Three-photon Rabi model with a Kerr term: can a converged truncation be trusted?

A doublet (σz = ±1, σ₊ = σ₋† = |↑⟩⟨↓|) couples to an untruncated oscillator a. In units of a's quantum,
H = a†a + 2.5σz + 0.0048a†²a² + 0.08(a³ + a†³)(σ₊ + σ₋).
Among the states that H connects to |0,↓⟩ (no quanta), the lowest level seems to settle when a few are kept. Is that plateau the sector's ground energy?

Bounds are rounded outwards (lower ones down, upper ones up). Gaps and percentages come from the printed numbers.

a³σ₊ annihilates |0,↓⟩, and a†³σ₊ and a†³σ₋ alternately generate |0,↓⟩, |3,↑⟩, |6,↓⟩, |9,↑⟩, |12,↓⟩, …. In this chain d(n) = ⟨n|H|n⟩ and β(n) = ⟨n−1|H|n⟩², counting sites from 0.
|6j,↓⟩: d(2j) = 6j − 2.5 + 0.0048(6j)(6j−1) = 0.1728j² + 5.9712j − 2.5, β(2j) = 0.0064(6j)(6j−1)(6j−2).
|6j+3,↑⟩: d(2j+1) = (6j+3) + 2.5 + 0.0048(6j+3)(6j+2) = 0.1728j² + 6.144j + 5.5288, β(2j+1) = 0.0064(6j+3)(6j+2)(6j+1).
Thus d = −2.5, 5.5288, 3.644, 11.8456, 10.1336, 18.508, 16.9688, 25.516, … and β = 0, 0.0384, 0.768, 3.2256, 8.448, 17.472, 31.3344, 51.072, ….

Cut after sites 1, 2, 3, 4, 6 and 8, the chain gives the upper bounds −2.50477993, −2.50485537, −2.50485828, −2.50485843, −2.50485844 and −2.50485844.

Further along, a flat wave of alternating sign has about this energy:
n | (d(n) + d(n+1))/2 | β(n+1) | β(n+2) | mean d minus both √β
2 | 7.7448 | 3.2256 | 8.448 | 3.04
4 | 14.3208 | 17.472 | 31.3344 | 4.54
10 | 36.1224 | 209.5104 | 274.176 | 5.09
20 | 79.3704 | 1524.9024 | 1757.184 | −1.60
40 | 191.7864 | 11620.6464 | 12499.2 | −27.8
100 | 736.3944 | 176277.1584 | 181582.848 | −110
200 | 2335.2744 | 1396266.2784 | 1417244.928 | −36.8
400 | 8125.0344 | 11114580.5184 | 11198009.088 | 1445

For any weight q > 0, a link can lower the energy by at most qψ(n)² + (β/q)ψ(n−1)², by a completed square. So H ≥ diag R, with R(n) = d(n) − q(n) − β(n+1)/q(n+1) and q(0) = 0. The weights q(2j) = 0.004(6j)(6j−1) and q(2j+1) = 0.004(6j+3)(6j+2) give
R(2j) = 0.1728j² + 5.9712j − 2.5 − 0.004(6j)(6j−1) − 1.6(6j+1) = 0.0288j² − 3.6048j − 4.1,
R(2j+1) = 0.1728j² + 6.144j + 5.5288 − 0.004(6j+3)(6j+2) − 1.6(6j+4) = 0.0288j² − 3.576j − 0.8952.
So the lowest energy is E ≥ R(126) = −116.8952.

Now keep up to 176 sites exact. Positive Schur pivots on those sites prove each lower bound. With S = d(0) − E ≈ 111:
last site kept | lower (pivots) | upper (chain cut there) | gap/S | time
21 | −117 (tail) | −2 | 1.0 | 7 ms
42 | −117 (tail) | −13 | 0.94 | 9 ms
70 | −116.9 (tail) | −51.2 | 0.59 | 10 ms
102 | −116.9 (tail) | −88.9 | 0.25 | 10 ms
138 | −115.32 (tail) | −110.81 | 0.041 | 20 ms
175 | −113.34449 | −113.34358 | 8.2e-6 | 20 ms
(tail): set by the least R further out.

So the plateau is misleading: E lies at least 110.83 below −2.50485844. The last trial state peaks on site 129, |387,↑⟩, with ⟨a†a⟩ ≈ 388 and ⟨σz⟩ ≈ −0.002, where the chain cut after site 8 has ⟨a†a⟩ ≈ 0.00193 and ⟨σz⟩ ≈ −0.999 (uncertified). The first bound is short by 3.2% of S.